Lowest energy at 8 flux quanta per cell in a hexagonal lattice with plane group p31m

A spinless charge in the infinite plane has H = (−i∇ − A)² + V, with

V = 0.1 C₁ − 0.1 C₂
C₁ = sin(2x − y) − sin(x − 2y) − sin(x + y)
C₂ = cos 2x + cos 2y + cos(2x − 2y)

The coordinates are the phases bᵢ·r of the cell's reciprocal basis, so ∇² = ∂x² + ∂x∂y + ∂y², with energies in units of ħ²b₁²/2m. Reciprocal vectors G = (h, j) have integer entries, and |G|² = h² + hj + j². Lengths are in units of 1/b₁. The field B = curl A is uniform, and B times the cell's area is 2π × 8. Bound the bottom E₀ of the spectrum.

Bounds are rounded outwards (lower ones down, upper ones up) unless marked ≈, and the factors exp(−X/2) and √(1 − exp(−X)) below are rounded up. Percentages come from the printed numbers.

The cell's area is 4π²/√0.75, so B ≈ 1.1026578, and without V the Landau levels are (2n + 1)B. Term by term V ≥ −(0.1×3 + 0.1×3) = −0.6, and subdividing the cell proves V ≥ v = −0.39. Hence E₀ ≥ B + v ≥ 0.712. By the diamagnetic inequality, E₀ is also at least its value with no field, which plane waves put above −0.009. To mix the two, let K = (−i∇ − A)² ≥ B and write H = 0.9K + (0.1K + V). The bracket is at least the bottom of −0.1∇² + V, which plane waves put above −0.089. So E₀ ≥ 0.9B − 0.089 ≥ 0.903, better than either.

Let P project on the lowest Landau level. It turns a wave exp(iG·r) into exp(−X/2) times a unitary, with X = |G|²/2B. These are the waves of V and V²:

wave | G² | sum of coefficients' sizes ≤ | X | exp(−X/2) ≤
C₁ | 3 | 3 | 1.36 | 0.507
C₂ | 4 | 3 | 1.814 | 0.404
C₃ = cos(2x − y) + cos(x − 2y) + cos(x + y) | 3 | 3 | 1.36 | 0.507
C₄ = sin(3x − 2y) + sin(3x − y) − sin(2x − 3y) − sin(2x + y) − sin(x − 3y) − sin(x + 2y) | 7 | 6 | 3.17 | 0.205
C₅ = cos 3x + cos 3y + cos(3x − 3y) | 9 | 3 | 4.081 | 0.130
C₆ = cos(4x − 2y) + cos(2x − 4y) + cos(2x + 2y) | 12 | 3 | 5.44 | 0.066
C₇ = sin(4x − 3y) + sin(4x − y) − sin(3x − 4y) − sin(3x + y) − sin(x − 4y) − sin(x + 3y) | 13 | 6 | 5.89 | 0.053
C₈ = cos 4x + cos 4y + cos(4x − 4y) | 16 | 3 | 7.26 | 0.027

So ‖PVP‖ ≤ 0.3×0.507 + 0.3×0.404 = 0.2733. Each wave leaks out of the level with amplitude √(1 − exp(−X)), so the squared coupling to higher levels is at most (0.3×0.863 + 0.3×0.915)² ≤ 0.2846. It's also at most ‖PV²P‖, and
V² = 0.03 + 0.01 C₂ − 0.01 C₃ + 0.01 C₄ + 0.01 C₅ + 0.005 C₆ − 0.01 C₇ + 0.005 C₈
makes that at most 0.03 + 0.03×0.404 + 0.03×0.507 + 0.06×0.205 + 0.03×0.13 + 0.015×0.066 + 0.06×0.053 + 0.015×0.027 ≤ 0.0782. The two blocks of H are at least B − 0.2733 ≥ 0.8293 and 3B + v ≥ 2.9179. The 2×2 matrix with that diagonal and squared coupling 0.0782 gives E₀ ≥ 0.792, which is no improvement. From above, the level's Gaussian state damps each wave by exp(−X). Centred at (0, 5/6)π, where C₁ ≈ −1.87 and C₂ ≈ 2.00, it gives E₀ ≤ 1.023.

The unitaries for (1, 0) and (0, 1) commute up to exp(±2πi × 1/8), so they reduce to 8×8 clock and shift matrices, times phases exp(iθ₁) and exp(iθ₂). Now let P keep N levels. At each θ, Ritz's method gives an upper bound. Any E < (2N + 1)B + v is a lower one if no eigenvalue falls below it on subtracting [PV²P − (PVP)²]/[(2N + 1)B + v − E] (Schur). The best state's energy is stationary in θ, so a grid of half-spacing δ misses it by at most ½Σ|V(G)|(|h| + |j|)²δ² ≈ 2.30δ², an allowance that the lower bounds include.

N | (2N + 1)B + v | E₀ ≥ | E₀ ≤ | width/(B − E₀) | allowance for θ | time
1 | 2.92 | 0.979 | 0.993 | 12% | 0.00012 | 0.2 s
2 | 5.12 | 0.9859 | 0.9914 | 4.7% | 0.00012 | 0.2 s
4 | 9.53 | 0.98674 | 0.98690 | 0.14% | 1.4×10⁻⁵ | 0.6 s
8 | 18.36 | 0.986777 | 0.986793 | 0.014% | 1.4×10⁻⁵ | 2.0 s

So 0.986777 ≤ E₀ ≤ 0.986793, and the lattice lowers the energy by between 0.115864 and 0.115881. The lowest level's upper bound alone finds 95% of the proved 0.115864. At other fields:

flux quanta | B | E₀ | B − E₀
0 | 0 | [−0.009, −0.008] | [0.008, 0.009]
4 | 0.5513 | [0.487, 0.489] | [0.062, 0.065]
8 | 1.1026578 | [0.986777, 0.986793] | [0.115864, 0.115881]
16 | 2.2053 | [2.022, 2.024] | [0.181, 0.184]